A ground-state mean from energy bounds: a compass model in a field on a square

Each site has a spin ½ with Pauli matrices X, Y, Z, and a string is a product of these. Enclose ⟨O⟩ in any ground state, for
  (a) H = −2Z₁Z₂ − 2X₁X₄ − 2X₂X₃ − 2Z₃Z₄ − X₁ − X₂ − X₃ − X₄
    O = X₁ + X₂ + X₃ + X₄
  (b) H = −X₁X₂ − Z₁Z₄ − Z₂Z₃ − X₃X₄ − Y₁ − Y₂ − Y₃ − Y₄
    O = Y₁ + Y₂ + Y₃ + Y₄
  (c) H = −3X₁X₂ − 3Z₁Z₄ − 3Z₂Z₃ − 3X₃X₄ − 2Y₁ − 2Y₂ − 2Y₃ − 2Y₄
    O = X₁X₂ + X₃X₄

Bounds are rounded outwards (lower ones down, upper ones up). Percentages come from the rounded numbers as printed.

(a) For an upper bound, take these blocks side by side (unnormalized, with Z = 1 on ↑):
  3|↑↑⟩ + 2|↑↓⟩ + 2|↓↑⟩ + 3|↓↓⟩ on sites 1 and 2, with ⟨X₁⟩ = ⟨X₂⟩ = 12/13, ⟨Z₁Z₂⟩ = 5/13
  3|↑↑⟩ + 2|↑↓⟩ + 2|↓↑⟩ + 3|↓↓⟩ on sites 3 and 4, with ⟨X₃⟩ = ⟨X₄⟩ = 12/13, ⟨Z₃Z₄⟩ = 5/13
A term's mean is the product of its parts' means in the blocks. This gives ⟨H⟩ = −2·(5/13) − 2·(12/13)·(12/13) − 2·(12/13)·(12/13) − 2·(5/13) − 12/13 − 12/13 − 12/13 − 12/13 = −1460/169 ≤ −8.6390.

If K = H + λO has ⟨K⟩ ≥ L in every state, then in a ground state λ⟨O⟩ is at least L minus the trial energy.

For λ = 1, K = −2Z₁Z₂ − 2X₁X₄ − 2X₂X₃ − 2Z₃Z₄. On any set of mutually anticommuting strings P, Σ⟨P⟩² ≤ 1, because the operator Σ⟨P⟩P has the mean Σ⟨P⟩² and squares to that same number. These inequalities can be added with weights. The weighted sets
  1 × {Z₁Z₂, X₂X₃}
  1 × {X₁X₄, Z₃Z₄}
add up to ⟨Z₁Z₂⟩² + ⟨X₁X₄⟩² + ⟨X₂X₃⟩² + ⟨Z₃Z₄⟩² ≤ 2. By Cauchy–Schwarz, with each squared coupling divided by its coefficient in that sum,
  ⟨K⟩² ≤ 2·(4 + 4 + 4 + 4) = 32,
so ⟨O⟩ ≥ (−√32 + 8.639) ≥ 2.982.

For λ = −3, K = −2Z₁Z₂ − 2X₁X₄ − 2X₂X₃ − 2Z₃Z₄ − 4X₁ − 4X₂ − 4X₃ − 4X₄. The weighted sets
  2 × {Z₁Z₂, X₁}
  2 × {Z₁Z₂, X₂}
  1 × {Z₁Z₂, X₂X₃}
  1 × {X₁X₄, Z₃Z₄}
  2 × {Z₃Z₄, X₃}
  2 × {Z₃Z₄, X₄}
add up to 5⟨Z₁Z₂⟩² + ⟨X₁X₄⟩² + ⟨X₂X₃⟩² + 5⟨Z₃Z₄⟩² + 2⟨X₁⟩² + 2⟨X₂⟩² + 2⟨X₃⟩² + 2⟨X₄⟩² ≤ 10. By Cauchy–Schwarz,
  ⟨K⟩² ≤ 10·(4/5 + 4 + 4 + 4/5 + 16/2 + 16/2 + 16/2 + 16/2) = 416,
so ⟨O⟩ ≤ (√416 − 8.639)/3 ≤ 3.920.

Hence 2.982 ≤ ⟨O⟩ ≤ 3.920, which is 12% of [−4, 4]. Numerically (uncertified) ⟨O⟩ ≈ 3.736.

(b) For an upper bound, start from the state with Y₁ = Y₂ = Y₃ = Y₄ = 1. With c = cos θ and s = sin θ, U = exp(iθG/2) has U†PU = cP + i·sPG if P anticommutes with G. Apply U in turn for
  G = Z₂X₃, c₁ = 15/17, s₁ = −8/17
  G = X₁Z₄, c₂ = 15/17, s₂ = −8/17
  G = Z₃X₄, c₃ = 12/13, s₃ = 5/13
  G = X₁Z₂, c₄ = 12/13, s₄ = 5/13
Only products of the fixed strings have nonzero means in the starting state, so ⟨X₁X₂⟩ = c₁s₄ = 75/221, ⟨Z₁Z₄⟩ = −s₂c₃c₄ − s₁s₃s₄ = 8/17, ⟨Z₂Z₃⟩ = −s₁ = 8/17, ⟨X₃X₄⟩ = c₁s₃ = 75/221, ⟨Y₁⟩ = c₂c₄ = 180/221, ⟨Y₂⟩ = c₁c₄ = 180/221, ⟨Y₃⟩ = c₁c₃ = 180/221, ⟨Y₄⟩ = c₂c₃ = 180/221. This gives ⟨H⟩ = −75/221 − 8/17 − 8/17 − 75/221 − 180/221 − 180/221 − 180/221 − 180/221 = −1078/221 ≤ −4.8778.

For λ = 1/2, K = −X₁X₂ − Z₁Z₄ − Z₂Z₃ − X₃X₄ − (1/2)Y₁ − (1/2)Y₂ − (1/2)Y₃ − (1/2)Y₄. The weighted sets
  1 × {X₁X₂, Z₂Z₃, Y₂}
  1 × {Z₂Z₃, X₃X₄, Y₃}
  1 × {X₁X₂, Z₁Z₄, Y₁}
  1 × {Z₁Z₄, X₃X₄, Y₄}
add up to 2⟨X₁X₂⟩² + 2⟨Z₁Z₄⟩² + 2⟨Z₂Z₃⟩² + 2⟨X₃X₄⟩² + ⟨Y₁⟩² + ⟨Y₂⟩² + ⟨Y₃⟩² + ⟨Y₄⟩² ≤ 4. By Cauchy–Schwarz,
  ⟨K⟩² ≤ 4·(1/2 + 1/2 + 1/2 + 1/2 + (1/4)/1 + (1/4)/1 + (1/4)/1 + (1/4)/1) = 12,
so ⟨O⟩ ≥ (−√12 + 4.8778)/(1/2) ≥ 2.827.

For λ = −1/2, K = −X₁X₂ − Z₁Z₄ − Z₂Z₃ − X₃X₄ − (3/2)Y₁ − (3/2)Y₂ − (3/2)Y₃ − (3/2)Y₄. The weighted sets
  1 × {X₁X₂, Z₂Z₃, Y₂}
  1 × {Z₂Z₃, X₃X₄, Y₃}
  1 × {X₁X₂, Z₁Z₄, Y₁}
  1 × {Z₁Z₄, X₃X₄, Y₄}
add up to 2⟨X₁X₂⟩² + 2⟨Z₁Z₄⟩² + 2⟨Z₂Z₃⟩² + 2⟨X₃X₄⟩² + ⟨Y₁⟩² + ⟨Y₂⟩² + ⟨Y₃⟩² + ⟨Y₄⟩² ≤ 4. By Cauchy–Schwarz,
  ⟨K⟩² ≤ 4·(1/2 + 1/2 + 1/2 + 1/2 + (9/4)/1 + (9/4)/1 + (9/4)/1 + (9/4)/1) = 44,
so ⟨O⟩ ≤ (√44 − 4.8778)/(1/2) ≤ 3.511.

Hence 2.827 ≤ ⟨O⟩ ≤ 3.511, which is 8.6% of [−4, 4]. Numerically ⟨O⟩ ≈ 3.266.

(c) For an upper bound, start from the state with Y₁ = Y₂ = Y₃ = Y₄ = 1. Apply U in turn for
  G = Z₂X₃, c₁ = 4/5, s₁ = −3/5
  G = X₁Z₄, c₂ = 4/5, s₂ = −3/5
  G = Z₃X₄, c₃ = 12/13, s₃ = 5/13
  G = X₁Z₂, c₄ = 4/5, s₄ = 3/5
Then ⟨X₁X₂⟩ = c₁s₄ = 12/25, ⟨Z₁Z₄⟩ = −s₂c₃c₄ − s₁s₃s₄ = 189/325, ⟨Z₂Z₃⟩ = −s₁ = 3/5, ⟨X₃X₄⟩ = c₁s₃ = 4/13, ⟨Y₁⟩ = c₂c₄ = 16/25, ⟨Y₂⟩ = c₁c₄ = 16/25, ⟨Y₃⟩ = c₁c₃ = 48/65, ⟨Y₄⟩ = c₂c₃ = 48/65. This gives ⟨H⟩ = −3·(12/25) − 3·(189/325) − 3·(3/5) − 3·(4/13) − 2·(16/25) − 2·(16/25) − 2·(48/65) − 2·(48/65) = −3712/325 ≤ −11.4215.

For λ = 3/2, K = −(3/2)X₁X₂ − 3Z₁Z₄ − 3Z₂Z₃ − (3/2)X₃X₄ − 2Y₁ − 2Y₂ − 2Y₃ − 2Y₄. The weighted sets
  1 × {X₁X₂, Z₂Z₃, Y₂}
  1 × {Z₂Z₃, X₃X₄, Y₃}
  1 × {X₁X₂, Z₁Z₄, Y₁}
  1 × {Z₁Z₄, X₃X₄, Y₄}
add up to 2⟨X₁X₂⟩² + 2⟨Z₁Z₄⟩² + 2⟨Z₂Z₃⟩² + 2⟨X₃X₄⟩² + ⟨Y₁⟩² + ⟨Y₂⟩² + ⟨Y₃⟩² + ⟨Y₄⟩² ≤ 4. By Cauchy–Schwarz,
  ⟨K⟩² ≤ 4·((9/4)/2 + 9/2 + 9/2 + (9/4)/2 + 4 + 4 + 4 + 4) = 109,
so ⟨O⟩ ≥ (−√109 + 11.4215)/(3/2) ≥ 0.654.

For λ = −3/2, K = −(9/2)X₁X₂ − 3Z₁Z₄ − 3Z₂Z₃ − (9/2)X₃X₄ − 2Y₁ − 2Y₂ − 2Y₃ − 2Y₄. The weighted sets
  1 × {X₁X₂, Z₂Z₃, Y₂}
  1 × {Z₂Z₃, X₃X₄, Y₃}
  1 × {X₁X₂, Z₁Z₄, Y₁}
  1 × {Z₁Z₄, X₃X₄, Y₄}
add up to 2⟨X₁X₂⟩² + 2⟨Z₁Z₄⟩² + 2⟨Z₂Z₃⟩² + 2⟨X₃X₄⟩² + ⟨Y₁⟩² + ⟨Y₂⟩² + ⟨Y₃⟩² + ⟨Y₄⟩² ≤ 4. By Cauchy–Schwarz,
  ⟨K⟩² ≤ 4·((81/4)/2 + 9/2 + 9/2 + (81/4)/2 + 4 + 4 + 4 + 4) = 181,
so ⟨O⟩ ≤ (√181 − 11.4215)/(3/2) ≤ 1.355.

Hence 0.654 ≤ ⟨O⟩ ≤ 1.355, which is 18% of [−2, 2]. Numerically ⟨O⟩ ≈ 1.029.